Gap of a valence-bond solid of spins 3/2, 1 and 2

An infinite chain repeats the sites A, B, C, D, E, F, of spins 3/2, 1, 3/2, 2, 2, 2. H = Σhᵢ has P(5/2) on AB, P(5/2) on BC, P(5/2) + 3P(7/2) on CD, P(3) + 3P(4) on DE, P(3) + 3P(4) on EF and P(5/2) + 3P(7/2) on FA, where P(J) projects two neighbours on total spin J. Bound the bulk gap Δ.

All bounds are rounded outwards (lower ones down, upper ones up). The percentage width comes from the printed bounds, as does the percentage after “at least”, which is rounded down.

The ground state Ω has n = 1, 1, 2, 2, 2, 2 spin-½ singlets on AB, BC, CD, DE, EF, FA, which caps J at 3/2, 3/2, 3/2, 2, 2, 3/2, and is unique by the AKLT argument. With x = Sᵢ·Sᵢ₊₁:
AB, BC: J = 1/2, 3/2, 5/2 has x = −5/2, −1, 3/2, so h = (2x + 5)(x + 1)/20
CD, FA: J = 1/2, 3/2, 5/2, 7/2 has x = −9/2, −3, −1/2, 3, so h = −(2x + 9)(x + 3)(x − 10)/210
DE, EF: J = 0, 1, 2, 3, 4 has x = −6, −5, −3, 0, 4, so h = −(x + 6)(x + 5)(x + 3)(x − 7)/630

Upper bounds. The single mode ΣuᵢSᵢᶻΩ is orthogonal to Ω. Sᵢᶻ raises a bond's total spin J by at most 1, so the bond costs K|uᵢ − uᵢ₊₁|², with K the product of the top J's probability, the mean squared matrix element and the first penalty. Correlations are ⟨SᵢᶻSⱼᶻ⟩ = (Sᵢ+1)(Sⱼ+1)/3 times −n/(n+2) for each bond between.
bond | J: probability | squared element | K | −n/(n+2)
AB | 1/2: 4/9, 3/2: 5/9 | 3/2 → 5/2: 3/10 | 1/6 | −1/3
BC | 1/2: 4/9, 3/2: 5/9 | 3/2 → 5/2: 3/10 | 1/6 | −1/3
CD | 1/2: 1/2, 3/2: 1/2 | 3/2 → 5/2: 7/10 | 7/20 | −1/2
DE | 0: 1/5, 1: 9/20, 2: 7/20 | 2 → 3: 4/5 | 7/25 | −1/2
EF | 0: 1/5, 1: 9/20, 2: 7/20 | 2 → 3: 4/5 | 7/25 | −1/2
FA | 1/2: 1/2, 3/2: 1/2 | 3/2 → 5/2: 7/10 | 7/20 | −1/2
For uᵢ = (−1)ⁱ a cell has energy 478/75 and squared norm 4648/143, so Δ ≤ 0.197. Multiplying uᵢ by 1, 1, 1, 1, 2, 1 on A, B, C, D, E, F changes these to 688/75 and 628/13, so Δ ≤ 0.190. Optimizing a plane wave that alters Ω's matrix-product tensors on 1, 2, 3 sites (27, 107, 395 parameters, 0.4 s) gives Δ ≤ 0.190, 0.1595, 0.1579 at a phase per cell of 0. On 2 sites, waves with Sᶻ = 0, 1, 2 give 0.1595, 0.1595, 0.449.

On three sites the penalized spins of the two bonds overlap by 6j symbols. The lowest sectors of h₁ + h₂ with several states in which both bonds can be penalized:
sites | total spin | bond spins | overlaps | least nonzero level
ABC | 1 | 5/2 × 5/2 | [[1/10]] | 9/10
ABC | 2 | 5/2 × 5/2 | [[3/10]] | 7/10
ABC | 3 | 5/2 × 5/2 | [[3/5]] | 2/5
BCD | 3/2 | 5/2 × 5/2 | [[3/10]] | 7/10
BCD | 5/2 | 5/2 × 5/2,7/2 | [[6√14/35,1/√35]] | 175E³ − 875E² + 1138E − 294 = 0, E = 0.3422
BCD | 7/2 | 5/2 × 5/2,7/2 | [[3√105/35,2√70/35]] | 35E² − 175E + 194 = 0, E = 1.659
CDE | 3/2 | 5/2,7/2 × 3 | [[3√21/35], [√7/35]] | 175E³ − 875E² + 1195E − 441 = 0, E = 0.6036
CDE | 5/2 | 5/2,7/2 × 3,4 | [[13√14/70,3√30/70], [3√42/70,√10/70]] | 6125E⁴ − 49000E³ + 129250E² − 119310E + 21168 = 0, E = 0.2298
CDE | 7/2 | 5/2,7/2 × 3,4 | [[2√105/35,4/7], [√70/14,√6/14]] | 245E³ − 1960E² + 4736E − 3231 = 0, E = 1.153
DEF | 1 | 3 × 3 | [[1/5]] | 4/5
DEF | 2 | 3,4 × 3,4 | [[1/2,3√7/70], [3√7/70,1/70]] | (175E² − 605E + 252)(175E² − 795E + 792) = 0, E = 0.4844
DEF | 3 | 3,4 × 3,4 | [[7/10,√21/14], [√21/14,1/14]] | (35E² − 108E + 18)(35E² − 172E + 180) = 0, E = (54 − 3√254)/35
FAB has the same least levels as BCD.
EFA has the same least levels as CDE.
Over all sectors, listed or not, the nonzero levels are at least 2/5 on ABC; 0.3422 on BCD and FAB; 0.2297 on CDE and EFA; 0.1767 on DEF. As H² ≥ Σ(hᵢ + hᵢ₊₁)² − Σhᵢ², and h² is at most its largest weight times h, H² ≥ γH holds with γ, set by DE, equal to 0.2297 + 0.1767 − 3, which is not positive.

Lower bounds. Let εₘ be the least nonzero level of m consecutive terms with open ends. Terms more than 1 apart commute, so their products are ≥ 0, and ‖h‖ ≤ 3. Squaring the block and adding its translates, as Knabe did, then gives Δ ≥ (mεₘ − 3)/(m − 1), which no length below makes positive. More flexibly, a semidefinite program makes Σᵢⱼhᵢhⱼ/(m − |i − j|) − γΣhᵢ/m + Y⊗1 − 1⊗Y ≥ 0 on the block, where Y acts on the excited states of m − 1 terms, within each total spin. Over all translates Y cancels and only distant products are missing, so H² ≥ γH and Δ ≥ γ.
m | largest matrix | εₘ ≥ | its total spin and sites | unknowns in Y | γ | seconds
2 | 5 | 0.1767 | 3, DEF | 10 | fails (≈ −0.51) | 0.07
3 | 15 | 0.1777 | 3/2, CDEF | 125 | 0.0677 | 0.3
4 | 52 | 0.1683 | 2, CDEFA | 1524 | 0.1509 | 2
5 | 147 | 0.1710 | 2, BCDEFA | – | not run | 0.3

What mattered at m = 4. Each version of that inequality is limited by a worst block state (uncertified), whose products at distance 0, 1, … add up to about the best γ, in units of its energy. With Y = 0 it has 16, 34, 34, 16% of its energy on successive terms, whereas Y forces equal shares, on average over where the block starts.
version | % of its energy in the leading parts of h | products by distance | γ
Y = 0 | DE(3): 34, EF(3): 34, CD(5/2): 15, FA(5/2): 15, the rest: 2 | 1.049, −1.268, 0.157, 0.002 | none
no products beyond distance 1 | DE(3): 27, EF(3): 27, CD(5/2): 15, FA(5/2): 15, the rest: 16 | 1.068, −1.181 | none
full | DE(3): 28, EF(3): 28, CD(5/2): 15, FA(5/2): 15, the rest: 14 | 1.035, −1.015, 0.128, 0.003 | 0.1509

So 0.1509 ≤ Δ ≤ 0.1579, a width of 4.4% of the upper bound. The bound from the best explicit u above is too high by at least 20%.